C–H stretches of methylcyanamide with 2 quanta

In methylcyanamide (SMILES CNC#N), take 3 C–H bonds that share their C atom, namely those of the CH₃ group, and no other motion. With Δrᵢ a bond's extension and Morse parameters a = (1.93, 1.93, 1.97) Å⁻¹, let xᵢ = aᵢΔrᵢ ∈ ℝ, pᵢ = −i∂/∂xᵢ and yᵢ = 1 − exp(−xᵢ). Masses, angles and B3LYP/def2-SVP force constants, rounded, give in cm⁻¹

H = 67.5(p₁² + p₂²) + 70.4p₃² − 3.24p₁p₂ − 3.38p₁p₃ − 3.45p₂p₃ + 36400y₁² + 36200y₂² + 33100y₃² + 210y₁y₂ + 460(y₁y₃ + y₂y₃).

With eigenvalues E₀ ≤ E₁ ≤ … counted by multiplicity, enclose the cluster E₄ to E₉, in which the bonds share 2 quanta. All claims are about this model, not about experiment.

Bounds, including derived ones and the highest Ritz value, are rounded outwards (lower ones down, upper ones up), and the fraction paid for each cross term is rounded up (even if exact). Percentages come from the printed numbers.

Uncoupled, the Morse levels are 3134.964(v + ½) − 67.5(v + ½)² for bond 1, 3126.340(v + ½) − 67.5(v + ½)² for bond 2 and 3053.025(v + ½) − 70.4(v + ½)² for bond 3. In products of those states the cluster's diagonal energies are 10472.6 for |200⟩; 10599.4 for |110⟩; 10521.0 for |101⟩; 10455.4 for |020⟩; 10512.4 for |011⟩; 10291.8 for |002⟩. Moving one quantum gives elements such as ⟨200|H|110⟩ = −42.2, ⟨200|H|101⟩ = −35.3, ⟨110|H|101⟩ = −26.5, ⟨110|H|011⟩ = −25.8 and ⟨101|H|011⟩ = −30.9; for harmonic bonds 1 and 2 with a single quantum it would be −1.62·23.19 + 105/23.19 = −33.0, where 23.19 is the geometric mean of √(36400/67.5) and √(36200/67.5). The eigenvalues of this block are the usual local-mode estimate, and are not bounds.

To count levels, pay for each cross term out of its two squares (2|ab| ≤ a² + b²). That leaves (0.95, 0.949, 0.949) of the pᵢ² terms and (0.99, 0.99, 0.986) of the yᵢ² terms, so H is at least a sum of Morse oscillators with levels 3040.269(v + ½) − 64.125(v + ½)² for bond 1, 3030.309(v + ½) − 64.0575(v + ½)² for bond 2 and 2953.261(v + ½) − 66.8096(v + ½)² for bond 3. It gives E₄ ≥ 9968.8, which is 307 too low. But it has just 10 states with at most 2 quanta, and the lowest of the others, |003⟩, proves E₁₀ ≥ 12521.2.

That is 1895 above the highest Ritz value in those 10 products, 10625.99, so Temple's inequality, with that Ritz vector's variance, gives E₉ ≥ 10620.11. For the other levels it would divide by spacings inside the cluster. Lehmann's method needs only the outer gap: if (H − λ)(H − 12521.2) is negative on a j-dimensional space, then E_(10−j) > λ. The table gives the distance between Lehmann's and Ritz's bounds before rounding, for three levels and for the widest in the cluster, which is also given relative to the cluster's spread of 348.

quanta in the basis | functions | E₀ | E₄ | E₉ | widest | widest/spread | time
≤ 2 | 10 | 0.071 | 7.5 | 5.9 | 9.7 | 2.8% | 50 ms
≤ 4 | 35 | 0.00062 | 1.1 | 0.71 | 1.3 | 0.37% | 80 ms
≤ 6 | 84 | 1.2×10⁻⁵ | 0.017 | 0.012 | 0.017 | 0.0049% | 100 ms
≤ 8 | 165 | 6.2×10⁻⁷ | 0.00059 | 0.00032 | 0.00059 | 0.00017% | 500 ms

The best enclosures are 4605.33841 ≤ E₀ ≤ 4605.33842 and the following. The last column is the Ritz state's weight on products with all quanta in one bond, uncertified.

level | enclosure | block's eigenvalue | which is | weight
E₄ | [10275.5946, 10275.5953] | 10278.43 | too high | 0.93
E₅ | [10411.6344, 10411.6350] | 10414.85 | too high | 0.68
E₆ | [10450.6352, 10450.6357] | 10453.27 | too high | 0.86
E₇ | [10516.7197, 10516.7203] | 10518.76 | too high | 0.30
E₈ | [10559.7228, 10559.7232] | 10561.45 | too high | 0.13
E₉ | [10624.0706, 10624.0710] | 10625.88 | too high | 0.09

The same calculation encloses the lower clusters. The lowest 3 levels of a cluster span [134.56, 134.57] with 1 quantum and [175.03, 175.05] with 2. So for these C–H bonds the span provably grows from 1 to 2 quanta.

Gaps and ratios use the printed bounds unless stated. Intermediate decimals and uncertified values are each rounded from full precision.